Order of two Bloch levels at X in a tetragonal lattice with space group P4₂/mcm

A particle in the infinite continuum has H = −∇² + V, with

V = 0.2 C₁ + 0.3 C₂ + 0.3 C₃
C₁ = cos x + cos y
C₂ = cos x cos y
C₃ = sin x sin y cos z

The coordinates are the phases bᵢ·r of the cell's reciprocal basis, so ∇² = ∂x² + ∂y² + 1.5∂z², with energies in units of ħ²b₁²/2m. Reciprocal vectors G = (h, j, l) have integer entries, and |G|² = h² + j² + 1.5l².

At Bloch vector k = (1/2, 0, 0), sector A is even under (x, y, z) → (−x, y, z + π), (x, −y, z + π) and (x, y, −z). Sector B is even under (x, −y, z + π) and (x, y, −z), and odd under (−x, y, z + π). Bound their lowest levels, E_A and E_B, and Δ = E_B − E_A.

Bounds are rounded outwards (lower ones down, upper ones up). Percentages and bounds on Δ come from the printed numbers.

Term by term V ≥ −(0.2×2 + 0.3×1 + 0.3×1) = −1, and subdividing the cell proves V ≥ v = −0.367.

Sector A has symmetrized waves of kinetic energy 0.25, 1.25, 2.25, …, of which ten are needed.

function | kinetic energy t | mean square
f₁ = cos(x/2) | 0.25 | 1/2
f₂ = cos(x/2) cos y | 1.25 | 1/4
f₃ = cos(3x/2) | 2.25 | 1/2
f₄ = sin(x/2) sin y cos z | 2.75 | 1/8
f₅ = cos(3x/2) cos y | 3.25 | 1/4
f₆ = cos(x/2) cos 2y | 4.25 | 1/4
f₇ = sin(3x/2) sin y cos z | 4.75 | 1/8
f₈ = sin(x/2) sin 2y cos z | 5.75 | 1/8
f₉ = cos(3x/2) cos 2y | 6.25 | 1/4
f₁₀ = sin(3x/2) sin 2y cos z | 7.75 | 1/8

C₁f₁ = (1/2) f₁ + f₂ + (1/2) f₃
C₂f₁ = (1/2) f₂ + (1/2) f₅
C₃f₁ = (1/2) f₄ + (1/2) f₇
Vf₁ = 0.1 f₁ + 0.35 f₂ + 0.1 f₃ + 0.15 f₄ + 0.15 f₅ + 0.15 f₇
C₁f₂ = (1/2) f₁ + (1/2) f₂ + (1/2) f₅ + (1/2) f₆
C₂f₂ = (1/4) f₁ + (1/4) f₃ + (1/4) f₆ + (1/4) f₉
C₃f₂ = (1/4) f₈ + (1/4) f₁₀
Vf₂ = 0.175 f₁ + 0.1 f₂ + 0.075 f₃ + 0.1 f₅ + 0.175 f₆ + 0.075 f₈ + 0.075 f₉ + 0.075 f₁₀

So f₁ has energy θ = 0.25 + 0.1 = 0.35, and squared couplings (after normalization) w₂ = 0.35²/2 = 0.06125, w₃ = 0.1² = 0.01, w₄ = 0.15²/4 = 0.005625, w₅ = 0.15²/2 = 0.01125 and w₇ = 0.15²/4 = 0.005625. Orthogonal to f₁ and f₂, H ≥ t + v ≥ 2.25 − 0.367 = 1.883. So E = 0.281 is a lower bound if the Schur complement of H − E on f₁ and f₂ is nonnegative. Each other function lowers that by at most the product of its couplings over t + v − E, which leaves 1/2 × [[a, b], [b, c]], with
a = 0.069 − 0.01/1.602 − 0.005625/2.102 − 0.01125/2.602 − 0.005625/4.102 ≥ 0.0543
c = 0.5345 − 0.005625/1.602 − 0.005/2.602 − 0.0153125/3.602 − (9/6400)/5.102 − 0.0028125/5.602 − (9/6400)/7.102 ≥ 0.5238
|b| = |0.175 − 0.0075/1.602 − 0.0075/2.602| ≤ 0.1675
As a > 0 and ac ≥ b², E_A ≥ 0.281. From above, f₁ + u f₂ has energy (0.35 + 0.35 u + 0.675 u²)/(1 + 0.5 u²), and u = −0.33 gives E_A ≤ 0.293.

Sector B starts at t = 0.25, 1.25, 2.25, …, of which nine are needed.

function | t | mean square
g₁ = sin(x/2) | 0.25 | 1/2
g₂ = sin(x/2) cos y | 1.25 | 1/4
g₃ = sin(3x/2) | 2.25 | 1/2
g₄ = cos(x/2) sin y cos z | 2.75 | 1/8
g₅ = sin(3x/2) cos y | 3.25 | 1/4
g₆ = cos(3x/2) sin y cos z | 4.75 | 1/8
g₇ = sin(5x/2) | 6.25 | 1/2
g₈ = sin(5x/2) cos y | 7.25 | 1/4
g₉ = cos(5x/2) sin y cos z | 8.75 | 1/8

C₁g₁ = −(1/2) g₁ + g₂ + (1/2) g₃
C₂g₁ = −(1/2) g₂ + (1/2) g₅
C₃g₁ = (1/2) g₄ − (1/2) g₆
Vg₁ = −0.1 g₁ + 0.05 g₂ + 0.1 g₃ + 0.15 g₄ + 0.15 g₅ − 0.15 g₆
C₁g₃ = (1/2) g₁ + g₅ + (1/2) g₇
C₂g₃ = (1/2) g₂ + (1/2) g₈
C₃g₃ = (1/2) g₄ − (1/2) g₉
Vg₃ = 0.1 g₁ + 0.15 g₂ + 0.15 g₄ + 0.2 g₅ + 0.1 g₇ + 0.15 g₈ − 0.15 g₉

Here θ = 0.25 − 0.1 = 0.15, and w₂ = 0.05²/2 = 0.00125, w₃ = 0.1² = 0.01, w₄ = 0.15²/4 = 0.005625, w₅ = 0.15²/2 = 0.01125 and w₆ = 0.15²/4 = 0.005625. Keeping g₁ and g₃, with E = 0.1367 below 1.25 − 0.367:
a = 0.0133 − 0.00125/0.7463 − 0.005625/2.2463 − 0.01125/2.7463 − 0.005625/4.2463 ≥ 0.00369
c = 2.1133 − 0.01125/0.7463 − 0.005625/2.2463 − 0.02/2.7463 − 0.01/5.7463 − 0.01125/6.7463 − 0.005625/8.2463 ≥ 2.08434
|b| = |0.1 − 0.00375/0.7463 − 0.005625/2.2463 − 0.015/2.7463| ≤ 0.08701
As a > 0 and ac ≥ b², E_B ≥ 0.1367. From above, g₁ + u g₃ has energy (0.15 + 0.2 u + 2.25 u²)/(1 + u²), and u = −0.048 gives E_B ≤ 0.1453.

So far −0.1563 ≤ Δ ≤ −0.1357, which already puts B lower. Now let P project on a sector's n functions of least kinetic energy, listed above or not. Ritz's upper bound ignores the rest. Schur's lower bound keeps the couplings to them, but lowers V to −0.367 among them. Aronszajn's lowers W = V + 0.367 ≥ 0 to WP(PWP)⁻¹PW, and also bounds the second level, which Temple's inequality needs.

sector | n | Ritz (upper) | Schur | Aronszajn | Temple | (upper − best lower)/splitting | time
A | 1 | 0.350 | 0.240 | 0.259 | 0.221 | 63% | 4 ms
A | 3 | 0.2894 | 0.2825 | 0.2827 | 0.2718 | 4.6% | 4 ms
A | 7 | 0.28353 | 0.28337 | 0.28337 | 0.28268 | 0.11% | 4 ms
A | 16 | 0.2833830 | 0.2833808 | 0.2833808 | 0.2833629 | 0.0015% | 5 ms
B | 1 | 0.150 | 0.134 | 0.135 | 0.104 | 10% | 4 ms
B | 3 | 0.1444 | 0.1373 | 0.1375 | 0.1240 | 4.7% | 4 ms
B | 7 | 0.138130 | 0.138097 | 0.138097 | 0.137917 | 0.023% | 4 ms
B | 16 | 0.1381016 | 0.1380993 | 0.1380993 | 0.1380788 | 0.0016% | 5 ms

Hence −0.1452837 ≤ Δ ≤ −0.1452792, and B is lower. Among all the levels at this k (uncertified), E_A is band 2 and E_B is band 1.

First-order perturbation theory gives Δ = −0.2. Second order gives 0.35 − 0.06125/1 − 0.01/2 − 0.005625/2.5 − 0.01125/3 − 0.005625/4.5 ≈ 0.2765 for A, which is provably too low, by about 4.7% of |Δ|. For B it gives 0.15 − 0.00125/1 − 0.01/2 − 0.005625/2.5 − 0.01125/3 − 0.005625/4.5 ≈ 0.1365, which is provably too low, by about 1.1% of |Δ|.

Against E_A ≈ 0.2833809 (from a more precise calculation), at n = 7 the Ritz value, 0.2835236, is 0.0001427 too high and the Schur bound, 0.2833708, is 0.0000101 too low. The omitted part of the state has mean kinetic energy 6.5 and mean potential 0.04 (uncertified), where the bound assumes −0.367. Giving every omitted function the least of their kinetic energies, 5.75, makes the Schur bound 0.2833440, which multiplies its error by 3.7. Using the floor −1 instead makes the Schur bound 0.2833523, which multiplies its error by 2.8.